CN¹²⁺ at a bond length of 1.5, 4fσ state: a lower bound for an excited state, by cutting at its nodes

An electron moves around two fixed nuclei on the z axis: A, of charge 7, at z = −0.75, and B, of charge 6, at z = 0.75. Its distances are a from A and b from B. In atomic units, without the constant Coulomb energy between A and B,
  H = −∇²/2 + V, with V = −7/a − 6/b.
Use the prolate spheroidal coordinates λ = 2(a + b)/3 and μ = 2(a − b)/3, and let p = λ² − μ², so that λ ≥ 1, −1 ≤ μ ≤ 1 and V = 4μ/(3p) − 52λ/(3p). The eigenfunctions with angular momentum 0 about the axis can be taken to be a function of λ times a function of μ. E is the energy of the one with no nodes in λ and three nodes in μ, named here by its united-atom limit. Numerically, E ≈ −7.72267 (computed). The task is to prove E ≥ −7.74 without a basis set.

On functions of λ and μ, 1.125p(H + 7.74) acts as the sum of
  L = −(λ² − 1)∂²/∂λ² − 2λ∂/∂λ + 8.7075λ² − 19.5λ and
  M = −(1 − μ²)∂²/∂μ² + 2μ∂/∂μ + 1.5μ − 8.7075μ².
Let F be L's eigenvalue with no nodes, and G be M's with three nodes. If −7.74 is replaced by a higher energy, F + G falls, because p > 0, and it vanishes at E. So the claim is that F + G ≥ 0. Numerically F ≈ −7.7562 and G ≈ 7.7798, so the two lower bounds can afford to lose 0.0236 between them.

To bound an eigenvalue with n nodes, cut the range at any n points. Vanishing there is n conditions, so by the min–max principle the eigenvalue is at least the lowest of the pieces' own lowest eigenvalues, for functions that vanish at the cuts. Nothing is lost if the cuts are at the true nodes. By Barta's inequality, a piece's lowest eigenvalue is at least the infimum of w = Lφ/φ, or Mφ/φ, for any smooth φ that is positive inside it. Take φ to be exp(−S) times a factor that vanishes at the cuts, with separate coefficients in S on each piece. Each round works on one variable, and first tries moving its cuts, if any are free to move. If there are none, or that wins back too little of the loss, it adds a term instead. The terms to try are drawn at random from a short list, with some constants sized from the computed mean of λ. They are judged by the total over the pieces, since moving the cuts can share out a gain. Optimized values are only computed. The losses come from the printed numbers, as does the final percentage, which is rounded up.

λ needs no cut.
On λ ≥ 1, with φ = exp(−αλ),
  w = −α²(λ² − 1) + (2α − 19.5)λ + 8.7075λ².
The best choice is α ≈ 1.64, for which inf w ≈ −8.24.

First cut μ at the nodes of the united atom's spherical harmonic, μ = −0.77, 0 and 0.77.
On −1 ≤ μ ≤ −0.77, with φ = (−0.77 − μ) exp(−αμ),
  w = −α²(1 − μ²) + (1.5 − 2α)μ − 8.7075μ² − 2α(1 − μ²)/(−0.77 − μ) − 2μ/(−0.77 − μ).
The best choice is α ≈ 1.89, for which inf w ≈ 2.3.
On −0.77 ≤ μ ≤ 0, with φ = −μ(0.77 + μ) exp(−αμ),
  w = −α²(1 − μ²) + (1.5 − 2α)μ − 8.7075μ² + (−2 + 1.54μ + 6μ²)/(μ(0.77 + μ)) − 2α(1 − μ²)(−0.77 − 2μ)/(μ(0.77 + μ)).
The best choice is α ≈ 1.10, for which inf w ≈ 9.4.
On 0 ≤ μ ≤ 0.77, with φ = μ(0.77 − μ) exp(−αμ),
  w = −α²(1 − μ²) + (1.5 − 2α)μ − 8.7075μ² − (−2 − 1.54μ + 6μ²)/(μ(0.77 − μ)) + 2α(1 − μ²)(0.77 − 2μ)/(μ(0.77 − μ)).
The best choice is α ≈ −0.987, for which inf w ≈ 10.7.
On 0.77 ≤ μ ≤ 1, with φ = (μ − 0.77) exp(−αμ),
  w = −α²(1 − μ²) + (1.5 − 2α)μ − 8.7075μ² + 2α(1 − μ²)/(μ − 0.77) + 2μ/(μ − 0.77).
The best choice is α ≈ −1.89, for which inf w ≈ 5.3.

Round 1. The bounds lose 0.48 on F and 5.5 on G, so work on G. The lowest piece is −1 ≤ μ ≤ −0.77. A piece's level rises as it shrinks, so adjust the cuts numerically, towards equal bounds. This stalls partway. Rounded, the new cuts are at μ = −0.8168, −0.0017 and 0.8153, and inf w on the pieces is 5.47, 6.62, 7.48 and 8.20.

Round 2. The bounds lose 0.48 on F and 2.3 on G, so work on G. An attempt to move the cuts stalls far from equal bounds. The piece whose bound is furthest below its own computed level is −0.0017 ≤ μ ≤ 0.8153, where the best S is about −1.208μ, for which w is 7.5, 8.2, 8.9, 9.2 and 9.0 at μ = 0.04, 0.22, 0.41, 0.59 and 0.75. Try another term in S:
  term | inf w on each piece
  ln(1 + μ²) | 5.48, 7.44, 8.66, 8.22
  1/(2 + μ) | 5.49, 7.45, 8.77, 8.24
  μ⁶ | 5.48, 7.26, 8.79, 8.23
  μ³ | 5.49, 7.45, 8.86, 8.24
  μ² | 5.49, 7.47, 8.82, 8.24
Keep μ³, which has the highest total, so that S = αμ + βμ³.

Round 3. The bounds lose 0.48 on F and 2.3 on G, so work on G. The lowest piece is −1 ≤ μ ≤ −0.8168. A piece's level rises as it shrinks, so adjust the cuts numerically, towards equal bounds. Rounded, the new cuts are at μ = −0.84073, −0.07641 and 0.80922, and inf w on the pieces is 7.7611, 7.7606, 7.7609 and 7.7609.

Round 4. The bounds lose 0.48 on F and 0.019 on G, so work on F. The best S is about 1.64λ, for which w is −7.51, −8.23, −7.49, 2.77 and 63.49 at λ = 1, 1.3, 1.7, 2.7 and 4.8. Try another term in S:
  term | inf w
  ln(1 + λ) | −7.8350
  λ³ | not tried, as it would send w to −∞ for large λ
  1/(2 + λ) | −7.7758
Keep 1/(2 + λ), so that S = αλ + β/(2 + λ).

Round 5. The bounds lose 0.020 on F and 0.019 on G, so work on F. The best S is about 2.758λ + 11.04/(2 + λ), for which w is −7.730, −7.775, −7.724, −7.717 and −7.126 at λ = 1, 1.3, 1.7, 2.7 and 4.8. Try another term in S:
  term | inf w
  1/(1 + λ) | −7.7580
  ln(λ) | −7.7566
  1/λ | −7.7567
  ln(1 + λ) | −7.7630
Keep ln(λ), so that S = αλ + β/(2 + λ) + γ ln(λ).

The bounds are now about −7.7566 and 7.7606, whose sum is safely positive. So it is enough to prove F ≥ −7.759 and G ≥ 7.759. On each piece, try subsets of the terms, and keep the fewest that leave room for rounding. Round their coefficients one at a time, optimizing the rest again. With these rounded coefficients, each piece's inequality is one for a polynomial on an interval, and is proved by Bernstein subdivision:
  λ ≥ 1: φ = exp(−S) with S = 2.74λ + 8.3/(2 + λ) − 0.3 ln(λ) gives w ≥ −7.759
  −1 ≤ μ ≤ −0.84073: φ = (−0.84073 − μ) exp(−S) with S = 3.126μ − 0.14μ³ gives w ≥ 7.759
  −0.84073 ≤ μ ≤ −0.07641: φ = (0.84073 + μ)(−0.07641 − μ) exp(−S) with S = 1.344μ + 0.11μ³ gives w ≥ 7.759
  −0.07641 ≤ μ ≤ 0.80922: φ = (0.80922 − μ)(0.07641 + μ) exp(−S) with S = −0.955μ − 0.15μ³ gives w ≥ 7.759
  0.80922 ≤ μ ≤ 1: φ = (μ − 0.80922) exp(−S) with S = −2.452μ + 0.07μ³ gives w ≥ 7.759
Hence F + G ≥ 0, and E ≥ −7.74, which is within 0.23% of the computed E.